Raising a 2-RDM bound without knowing the answer: 8 electrons in 6 orbitals of the molecule CH₇N₃ (SMILES NCNN) with the three bonds at N3 each 24° out of plane

The molecule CH₇N₃ (SMILES NCNN, with its heavy atoms numbered from the left), with the three bonds at N3 each 24° out of plane. Bond lengths in Å: C–N3 1.45; N3–N4 1.42. We keep 8 electrons in 6 localized RHF/cc-pVDZ orbitals, and freeze the other 26. Filled in the mean field: 1 = σ(C–N3), 2 = σ(N3–N4), 3 = sp(N4), 4 = sp(N3). Empty: 5 = σ*(N3–N4), 6 = σ*(C–N3).

H = Σ h_pq E_pq + ½ Σ (pq|rs)(E_pq E_rs − δ_qr E_ps), where E_pq = a_p†a_q + b_p†b_q, and a and b annihilate up and down electrons. Our bounds are for this finite model, defined by these rounded integrals, with h_pq = h_qp, (pq|rs) = (qp|rs) = (rs|pq) and all others zero. Repulsion integrals under 15 were replaced by their mean field. All energies are in millihartree.
h11 = −4060, h22 = −4445, h33 = −3303, h44 = −3824, h55 = −3556, h66 = −2909, h12 = −192, h13 = 94, h14 = −154, h15 = −110, h16 = 593, h23 = −140, h24 = −159, h25 = −229, h26 = 20, h34 = −13, h35 = 160, h36 = −11, h45 = −88, h46 = 23, h56 = −45
(11|11) = 772, (11|22) = 462, (11|33) = 271, (11|44) = 521, (11|55) = 471, (11|66) = 676, (22|22) = 759, (22|33) = 505, (22|44) = 501, (22|55) = 698, (22|66) = 438, (33|33) = 726, (33|44) = 294, (33|55) = 521, (33|66) = 263, (44|44) = 743, (44|55) = 522, (44|66) = 502, (55|55) = 702, (55|66) = 451, (66|66) = 654
(12|12) = 20, (14|14) = 34, (15|15) = 22, (16|16) = 168, (23|23) = 30, (24|24) = 29, (25|25) = 187, (26|26) = 16, (35|35) = 34, (45|45) = 36, (46|46) = 32, (56|56) = 22
(11|12) = 17, (11|16) = −49, (11|25) = 119, (11|26) = −26, (11|35) = −20, (11|36) = 22, (11|45) = −23, (11|46) = −39, (22|12) = 31, (22|13) = −18, (22|15) = 34, (22|16) = −109, (22|23) = 16, (22|24) = 22, (22|35) = −36, (22|45) = 40, (22|46) = 19, (33|15) = 21, (33|16) = −37, (33|23) = 31, (33|25) = −136, (33|36) = −33, (33|45) = 28, (44|14) = 37, (44|16) = −138, (44|24) = 29, (44|25) = 140, (44|26) = 16, (44|35) = −24, (44|56) = 34, (55|12) = 20, (55|15) = 23, (55|16) = −122, (55|24) = 15, (55|35) = −27, (55|45) = 29, (66|16) = −21, (66|25) = 114, (66|26) = −19, (66|35) = −19, (66|36) = 21, (66|46) = −30
(12|15) = 19, (12|56) = −17, (14|16) = −17, (14|46) = −24, (15|56) = −20, (16|25) = −56, (23|35) = −27, (24|45) = 27, (25|36) = 17, (26|56) = 17

We want a good lower bound on the energy E of the lowest singlet, and will compare with a trial state only at the end. The variational 2-RDM (two-electron reduced density matrix) lower bound, or bootstrap, is a semidefinite program. Its unknowns are the one- and two-body moments (expectation values), and it minimizes ⟨H⟩ under conditions that the true state meets. The moments that it finds, the minimizer, need not be those of any state. They can be taken real, and averaged over spin rotations. We start with the sum rules ⟨N⟩ = 8, ⟨E_pq N⟩ = 8⟨E_pq⟩ and ⟨S²⟩ = 0, and with ⟨O†O⟩ ≥ 0 for every O that removes two electrons (the P condition), adds two (Q) or moves one (G). At each step we try further conditions, going on to larger ones, up to a limit, if none gains much. We shortlist them by their results, and from that list keep the cheapest that gains at least nine tenths as much as the best.

For orbital 1, say, α1 = a1†a1, β1 = b1†b1, α1′ = 1 − α1, n1 = E11, m1 = 2 − n1, and S1 is its spin. Numbers are computed in floating point unless they are called proved. Proved bounds are rounded outwards. Unproved energies and gains can be off by 1 in their last digit, as we round them so that they add up. Working uses the printed numbers, an expectation value given without working uses the unrounded moments, and a 0 may be a small number rounded.

Step 1. P, Q and G give −18315.105. We show a few of the moments, rounded, in units of 10⁻⁴.
moment | meaning | minimizer
n5 | electrons in σ*(N3–N4) | 250
m2 | holes in σ(N3–N4) | 224
n6 | electrons in σ*(C–N3) | 181
m2n5 | holes in σ(N3–N4) times electrons in σ*(N3–N4) | 426
m1n6 | holes in σ(C–N3) times electrons in σ*(C–N3) | 318
n5n6 | electrons in σ*(N3–N4) times electrons in σ*(C–N3) | 81
S2·S5 | spin correlation of σ(N3–N4) and σ*(N3–N4) | −14
S1·S6 | spin correlation of σ(C–N3) and σ*(C–N3) | −12
S1·S2 | spin correlation of σ(C–N3) and σ(N3–N4) | −6
E52² | a pair from σ(N3–N4) to σ*(N3–N4) | −1957
E61² | a pair from σ(C–N3) to σ*(C–N3) | −1683
E61E52 | electrons from σ(C–N3) to σ*(C–N3) and from σ(N3–N4) to σ*(N3–N4) | 879

Erdahl's T1 condition is ⟨O†O + OO†⟩ ≥ 0 for any sum O of products of three annihilators. The three-body terms cancel. T2 is like T1, but for products of a creator followed by two annihilators. The negative eigenvalues of the whole T1 matrix, over spin orbitals, add up to −112 in those units, with most weight on products of the orbitals 166 (12%), 255 (11%), 156 (10%) and 126 (10%). Those of T2 add up to −959, led by 5†16 (6%), 2†16 (5%), 6†25 (5%) and 1†25 (4%).

To find the numbered tests, we scan thousands of simple inequalities at the minimizer, and pick a few that it breaks, favouring short ones with a large estimated gain.

(1) This tests the amplitude for moving a pair from σ*(N3–N4) to σ*(C–N3) with the T1 operators u = a1a6b6, v = a2a5b6 and w = a1a5b5, writing (u,v) for ⟨u†v + vu†⟩.
(u,u) = ⟨α1α6β6 + α1′α6′β6′⟩ = ⟨α1′ − α1′α6 − α1′β6 + α6β6⟩ = 84 − 84 − 75 + 80 = 5
(v,v) = ⟨α2α5β6 + α2′α5′β6′⟩ = ⟨α2′ − α2′α5 − α2′β6 + α5β6⟩ = 112 − 111 − 16 + 22 = 7
(w,w) = ⟨α1α5β5 + α1′α5′β5′⟩ = ⟨α1′ − α1′α5 − α1′β5 + α5β5⟩ = 84 − 15 − 19 + 115 = 165
(u,v) = ⟨a1†a6†a5a2⟩ = 0
(u,w) = ⟨a6†b6†b5a5⟩ = 36
(v,w) = ⟨a2†b6†b5a1⟩ = 15
For O = 5u + 2v − w, (O,O) = 25(5) + 4(7) + 165 + 20(0) − 10(36) − 4(15) = −102, which is impossible.

T2′ extends T2 by letting each of its two squares add its own single annihilators, on any of the same orbitals, to O. Braces limit O to some orbitals. Three sets in braces give the orbitals for each of O's three factors. Doublet or quartet limits O to that spin. We can ask that a few orbitals have a positive reduced density matrix, with only the electron numbers and spins that the other orbitals can complete. Its higher moments are new unknowns, shared with any other condition on those orbitals.
A condition's cost is its number of Lagrange multipliers: one for an equation or inequality, and r(r + 1)/2 for each spin block with r rows, which makes 2034 for P, Q and G. Its least eigenvalue is that of its matrix at the current minimizer, in the moments' units, with a row for each distinct product of operators. Its gain is the rise in the bound when we add it and solve again. A density matrix has a row for each allowed state. Higher moments are chosen to make the least eigenvalue as large as possible, even where kept conditions share them.
To search for good orbitals for a type of condition, we estimate the gains of many choices, solve with up to three of the most promising, and list the best. Other candidates may just take the orbitals of a numbered test. In all we solve with 24 conditions, and list 11.
condition | cost | least eigenvalue | gain
(1) with any coefficients | 6 | −3.5 | 0.050
T1 on {1,2}{5,6}{5,6} | 39 | −4.1 | 0.066
quartet T2 on {1,4,6} | 45 | −2.7 | 0.086
quartet T1 on {1,2,3,4,5} | 55 | 4.6 | 0.000
doublet T2 on {5,6}†{1,2}{5,6} | 136 | −8.4 | 0.139
T2′ on {1,2}†{1}{5,6} | 146 | −5.8 | 0.089
T1 on {1,6}{1,2,5}{2,5,6} | 181 | −6.5 | 0.113
T1 on {1,4,5,6} | 220 | −6.3 | 0.154
density matrices of {1,2,6}, {1,4,6} and {1,5,6} | 273 | −0.83 | 0.360
quartet T2 on {1,2,5,6} | 300 | −9.5 | 0.332
T2 on {1,5,6}†{1,2}{5,6} | 378 | −8.8 | 0.216
We keep the density matrices of {1,2,6}, {1,4,6} and {1,5,6}, and the bound rises to −18314.745.

Step 2. From here on we mostly pick moments that have changed a lot, or that a test below depends on.
moment | meaning | last minimizer | minimizer
m1n5 | holes in σ(C–N3) times electrons in σ*(N3–N4) | 68 | 49
S1·S5 | spin correlation of σ(C–N3) and σ*(N3–N4) | 5 | 1
S5·S6 | spin correlation of σ*(N3–N4) and σ*(C–N3) | −5 | −1
E41 | an electron from σ(C–N3) to sp(N3) | 15 | 18
E64² | a pair from sp(N3) to σ*(C–N3) | −395 | −413

The negative eigenvalues of T1 add up to −62, led by 255 (14%), 256 (10%), 455 (8%) and 126 (8%). Those of T2 add up to −607, led by 5†16 (4%), 1†25 (4%), 2†25 (3%) and 2†16 (3%).

We solve with 28 conditions, and list 12. From a long list like this one we also drop some at random, but never the best of all.
condition | cost | least eigenvalue | gain
quartet T1 | 210 | 1.3 | 0.000
T1 on {1}{2,4,5,6}{1,2,4,5,6} | 231 | −1.1 | 0.014
quartet T2 on {1,2,5,6} | 300 | −4.1 | 0.077
quartet T2 on {1,2,4,5} | 300 | −2.2 | 0.089
T2′ on {1,2,3,4,5}†{5,6}{5,6} | 543 | −1.9 | 0.113
T2′ on {2,4,5} | 606 | −1.6 | 0.024
T1 on {2,3,4,5,6} | 875 | −4.1 | 0.100
doublet T2 on {2,5,6}†{1,2,6}{1,5,6} | 903 | −6.1 | 0.063
T2′ on {1,2,4,5}†{1,6}{4,5,6} | 1695 | −6.7 | 0.109
all of T1 | 2695 | −6.1 | 0.320
quartet T2 | 4095 | −6.9 | 0.571
T2 on {1,2,4,5,6}†{5,6}{1,2,3,4,6} | 5595 | −8.3 | 0.275
We keep quartet T2, and the bound rises to −18314.174.

Step 3.
moment | meaning | last minimizer | minimizer
m1n5 | holes in σ(C–N3) times electrons in σ*(N3–N4) | 49 | 29
m2n6 | holes in σ(N3–N4) times electrons in σ*(C–N3) | 50 | 29
n5n6 | electrons in σ*(N3–N4) times electrons in σ*(C–N3) | 63 | 30
E21² | a pair from σ(C–N3) to σ(N3–N4) | 39 | 25
E65² | a pair from σ*(N3–N4) to σ*(C–N3) | 51 | 35

The negative eigenvalues of T1 add up to −5, led by 166 (21%), 255 (21%), 355 (14%) and 455 (14%). Those of T2 add up to −22, led by 2†25 (10%), 5†25 (9%), 5†55 (6%) and 1†16 (6%).

condition | cost | least eigenvalue | gain
all of T1 | 2695 | −0.76 | 0.027
T2′ on {1,2,3,4,5}†{2,5,6}{3,4,5,6} | 7363 | −1.5 | 0.077
T2′ on {1,2,3,4,5}†{1,3,4,5}{2,3,5,6} | 13773 | −1.2 | 0.052
doublet T2 | 23436 | −2.0 | 0.172
all of T2 | 27531 | −2.0 | 0.172
all of T2′ | 30201 | −3.1 | 0.172
We keep doublet T2, and the bound rises to −18314.002.

We stop here, as the conditions have grown too costly.

How much is still missing? The bound has risen by 1.103, while the sum of T2's negative eigenvalues, in units of 10⁻⁴, has gone from −959 to 0. But that sum can't see what T2 itself misses, so a small one doesn't mean a small gap. To know, we need an upper bound.
A configuration lists the number of electrons in each orbital. The upper bound comes from a trial state, here the lowest singlet eigenvector, at −18313.995. Its main configurations, with their weights rounded down, are 222200 97.9%, 202220 0.94%, 022202 0.68%, 112211 0.17%, 220220 0.04%, 222020 0.04%. So the gap was 1.110 and is now 0.007, with 99% of it closed.

These three additions cost 27804. Leaving out each addition in turn would lose 0.000, 0.001 and 0.172. So the density matrices of {1,2,6}, {1,4,6} and {1,5,6} could now be dropped. For comparison, P, Q and G would leave 0.487 with all of T1 at a cost of 2695, or 0.007 with all of T2′ at a cost of 30201.

For the conditions that we kept, the Lagrange multipliers write H as a constant plus terms with nonnegative expectation values (a sum-of-squares certificate, too long to print). Rounding them and the trial state, checking in exact arithmetic and rounding the result outwards proves −18314.003 ≤ E ≤ −18313.994.
Evaluating the certificate in the trial state shows where the remaining gap is, rounded so as to add up: 0.007 in doublet T2. The other conditions have under 0.001 each.